Casimir bounds for Fe₁₁ as an 11-site fragment of the face-centred cubic lattice

All 11 sites are Fe³⁺ (s = 5/2). H = Σ J Sᵢ·Sⱼ over 21 bonds (model values, cm⁻¹):
J = 30 on 1–2, 1–3, 1–4, 2–3, 2–5, 2–6, 2–7, 3–4, 3–6, 3–7, 3–8, 4–7, 5–6, 5–10, 6–7, 6–8, 6–10, 7–10, 8–9, 8–11, 9–11
Bound E₀, the lowest of its 3.6×10⁸ energies, by splitting H into solvable pieces.

Bounds are rounded outwards (lower ones down, upper ones up). Gaps, the slack and its shares come from the printed numbers.

If H is a sum of pieces, E₀ is at least the sum of their lowest eigenvalues. S(A) sums the spins on the sites A, so S(A)² = Σ s(s+1) + 2Σ Sᵢ·Sⱼ. Two such spins of sizes a and b, coupled to c (written a ⊗ b → c), have S(A)·S(B) = [c(c+1) − a(a+1) − b(b+1)]/2. Images are under the 8 symmetries generated by (1 4)(2 7)(5 10), (1 5)(3 6)(4 10) and (9 11).

Minimizing each bond, E₀ ≥ −21×30×(5/2)×(5/2 + 1) = −5512.5. That would need S₃·S(1,2,4,6,7,8) = −6×8.75 = −52.5, below its minimum −40.

A star is a site with some of its neighbours. A linear program shares the couplings among stars:
  15 S₃·S(1,2,4,6,7,8) ≥ −15×(5/2)×(15 + 1) = −600; likewise S₆·S(2,3,5,7,8,10)
  15 S₂·S(1,3,5,6,7) ≥ −15×(5/2)×(25/2 + 1) = −506.25; likewise S₇·S(2,3,4,6,10)
  15 S₈·S(3,6,9,11) ≥ −15×(5/2)×(10 + 1) = −412.5
  15 S₁·S(2,3,4) ≥ −15×(5/2)×(15/2 + 1) = −318.75; likewise S₄·S(1,3,7), S₅·S(2,6,10) and S₁₀·S(5,6,7)
  15 S₉·S(8,11) ≥ −15×(5/2)×(5 + 1) = −225; likewise S₁₁·S(8,9)
Pairs in several pieces get their full J: 2×15 = 30 on 1–2, 1–3, 1–4, 2–3, 2–7, 3–6, 3–8, 8–9, 9–11 (and pairs equivalent by symmetry). So E₀ ≥ −2×600 − 2×506.25 − 412.5 − 4×318.75 − 2×225 = −4350. No weights do better: ⟨Sᵢ·Sⱼ⟩ = −6.25 on 1–2, 1–3, 2–5, 2–7, 3–4, 3–6, 3–8, 4–7, 5–6, 6–8, 6–10, 7–10; −8.75 on 1–4, 5–10; −7.5 on 2–3, 2–6, 3–7, 6–7, 8–9, 8–11, 9–11 obeys all such inequalities at this energy. But it makes S(2,3,6,7)² = 35 + 2×(−4×7.5 − 2×6.25) = −50, below its minimum 0.

Adding triangles and tetrahedra:
  3 S₂·S(1,5,7) ≥ −3×(5/2)×(15/2 + 1) = −63.75; likewise S₇·S(2,4,10)
  9 S₁·S(2,4) ≥ −9×(5/2)×(5 + 1) = −135; likewise S₄·S(1,7), S₅·S(2,10) and S₁₀·S(5,7)
  9 S(1,2,3)² ≥ 9×(1/2)×(3/2) = 6.75; likewise S(2,5,6)², S(3,4,7)² and S(6,7,10)²
  6 S(1,3,4)² ≥ 6×(1/2)×(3/2) = 4.5; likewise S(5,6,10)²
  6 S(2,3,7)² ≥ 6×(1/2)×(3/2) = 4.5; likewise S(2,6,7)²
  15 S(3,6,8)² ≥ 15×(1/2)×(3/2) = 11.25
  15 S(8,9,11)² ≥ 15×(1/2)×(3/2) = 11.25
Pairs in several pieces get their full J: 18 + 9 + 3 = 30 on 1–2; 18 + 12 = 30 on 1–3, 2–3; 12 + 2×9 = 30 on 1–4; 2×12 + 2×3 = 30 on 2–7 (and pairs equivalent by symmetry). Subtract the squares' s(s+1) terms, 270×8.75 = 2362.5. So E₀ ≥ −2×63.75 − 4×135 + 4×6.75 + 2×4.5 + 2×4.5 + 11.25 + 11.25 − 2362.5 = −2962.5. Bicliques such as S(1,7)·S(2,3,4) gain nothing.

S(A)², S(B)² and S(A)·S(B) commute, so mixed pieces are solvable too, bonded or not:
  11 S₂·S(1,3,5,6,7) + 2 S(1,3,5,6,7)² is least at 5/2 ⊗ 13/2 → 4: 11×(−18.75) + 2×48.75 = −108.75 [2 images]
  −4 S₁·S(2,5,6,7) + 2 S(2,5,6,7)² is least at 5/2 ⊗ 2 → 9/2: −4×5 + 2×6 = −8 [4 images]
  14 S₈·S(3,6,9,11) + 3 S(3,6,9,11)² is least at 5/2 ⊗ 5 → 5/2: 14×(−15) + 3×30 = −120
  −6 S(9,11)·S(3,6,8) + 0.75 S(9,11)² + 8 S(3,6,8)² is least at 2 ⊗ 1/2 → 5/2: −6×1 + 0.75×6 + 8×0.75 = 4.5
  15 S₁·S(2,3,4) + 3.5 S(2,3,4)² is least at 5/2 ⊗ 9/2 → 2: 15×(−13.75) + 3.5×24.75 = −119.625 [4 images]
  −4 S₂·S(4,7,10) + 2 S(4,7,10)² is least at 5/2 ⊗ 5/2 → 5: −4×6.25 + 2×8.75 = −7.5 [2 images]
  22 S₈·S(9,11) + 11.25 S(9,11)² is least at 5/2 ⊗ 2 → 1/2: 22×(−7) + 11.25×6 = −86.5
  −7 S₁·S₇ ≥ −7×(5/2)×(5/2) = −43.75; likewise S₂·S₄, S₂·S₁₀ and S₅·S₇
Pairs in several pieces get their full J: 15 + 11 + 2×4 − 4 = 30 on 1–2; 15 + 7 + 2×4 = 30 on 1–3; 2×15 = 30 on 1–4; 2×4 − 2×4 = 0 on 1–5; 4 − 4 = 0 on 1–6; 7 + 2×4 − 2×4 − 7 = 0 on 1–7; 11 + 7 + 3×4 = 30 on 2–3; 2×11 + 4×4 − 2×4 = 30 on 2–7; 16 + 6 + 2×4 = 30 on 3–6; 16 + 14 = 30 on 3–8; 6 − 6 = 0 on 3–9; 22 + 14 − 6 = 30 on 8–9; 22.5 + 6 + 1.5 = 30 on 9–11 (and pairs equivalent by symmetry). Subtract the squares' s(s+1) terms, 166×8.75 = 1452.5. So E₀ ≥ −2×108.75 − 4×8 − 120 + 4.5 − 4×119.625 − 2×7.5 − 86.5 − 4×43.75 − 1452.5 = −2572.5.

Any state's mean energy bounds E₀ from above. A collinear state with 2, 4, 8, 10 down frustrates 1–3, 3–6, 3–7, 5–6, 6–7, 9–11 and gives −15×187.5 + 6×187.5 = −1687.5. In a coupled state Sᵢ acts as gᵢS(A) (projection theorem), with g = 1 at first. Joining A to B adds the energy K times the product S(A)·S(B), where K = Σ J gᵢgⱼ over the bonds between them:
  Align S(1,5,7) to 15/2: g = 1/3.
  Align S(2,4,10) to 15/2: g = 1/3.
  S₉ with S₁₁, 5/2 ⊗ 5/2 → 2: product (6 − 8.75 − 8.75)/2 = −5.75, K = 30, energy −172.5; g scales by 1/2 and 1/2.
  S₃ with S(9,11), 5/2 ⊗ 2 → 9/2: product (24.75 − 8.75 − 6)/2 = 5, K = 0, energy 0; g scales by (8.75 + 5)/24.75 = 5/9 and 4/9.
  S(1,5,7) with S(2,4,10), 15/2 ⊗ 15/2 → 4: product (20 − 63.75 − 63.75)/2 = −53.75, K = 7×30×(1/3)×(1/3) = 70/3, energy −7525/6; g scales by 1/2 and 1/2.
  S(1,2,4,5,7,10) with S₈, 4 ⊗ 5/2 → 13/2: product (48.75 − 20 − 8.75)/2 = 10, K = 0, energy 0; g scales by (20 + 10)/48.75 = 8/13 and 5/13.
  S(1,2,4,5,7,8,10) with S₆, 13/2 ⊗ 5/2 → 4: product (20 − 48.75 − 8.75)/2 = −18.75, K = 4×30×(4/39) + 30×(5/13) = 310/13, energy −11625/26; g scales by (48.75 − 18.75)/20 = 3/2 and −1/2.
  S(1,2,4…8,10) with S(3,9,11), 4 ⊗ 9/2 → 1/2: product (0.75 − 20 − 24.75)/2 = −22, K = 4×30×(2/13)×(5/9) + 30×(−1/2)×(5/9) + 30×(5/9)×(15/26) + 2×30×(2/9)×(15/26) = 250/13, energy −5500/13.
So E₀ ≤ −172.5 − 7525/6 − 11625/26 − 5500/13 < −2296.8, with S = 1/2.

method | certified E₀ | relative gap to −2383.4
21 bonds | ≥ −5512.5 | 131%
+ 195 stars | ≥ −4350.0 | 83%
+ 13 triangles and tetrahedra | ≥ −2962.5 | 24%
+ 28 bicliques | ≥ −2962.5 | 24%
19 pieces as above | ≥ −2572.5 | 7.9%
best mixed pieces found on pairs, ≤ 6 connected sites, stars or bicliques (0.1 s) | ≥ −2553.2 | 7.1%
SDP, ⟨O†O⟩ ≥ 0 for O linear in the spins (18 moments, <0.1 s) | ≥ −2847.8 | 19%
SDP, O quadratic (352 moments, 0.2 s) | ≥ −2427.2 | 1.8%
collinear | ≤ −1687.5 | 29%
coupled | ≤ −2296.8 | 3.6%
matrix-product state (80 multiplets kept, S = 1/2, 4 s) | ≤ −2383.4 | 0

Uncertified ⟨Sᵢ·Sⱼ⟩, averaged over images, in the matrix-product state (coupled state in brackets): −6.28 (−5.97) on 1–2, −2.11 (−1.90) on 1–3, −6.30 (−5.97) on 1–4, −1.29 (−1.90) on 2–3, −5.89 (−5.97) on 2–7, −1.08 (6.11) on 3–6, −4.57 (−7.13) on 3–8, −3.13 (−2.82) on 8–9, −5.75 (−5.75) on 9–11. The last split's slack, −2383.4 + 2572.5 = 189.1, divides among its pieces by how far their means in that state (from unrounded correlations) exceed their minima:
piece | mean | minimum | share with images
−4 S₁·S(2,5,6,7) + 2 S(2,5,6,7)² | 4.7 | −8 | 27%
−6 S(9,11)·S(3,6,8) + 0.75 S(9,11)² + 8 S(3,6,8)² | 51 | 4.5 | 25%
15 S₁·S(2,3,4) + 3.5 S(2,3,4)² | −111.4 | −119.625 | 17%
22 S₈·S(9,11) + 11.25 S(9,11)² | −70 | −86.5 | 9%
−4 S₂·S(4,7,10) + 2 S(4,7,10)² | −0.9 | −7.5 | 7%
11 S₂·S(1,3,5,6,7) + 2 S(1,3,5,6,7)² | −102.5 | −108.75 | 7%
−7 S₁·S₇ | −41.0 | −43.75 | 6%
14 S₈·S(3,6,9,11) + 3 S(3,6,9,11)² | −114.1 | −120 | 3%
Rounding makes the shares total 101%.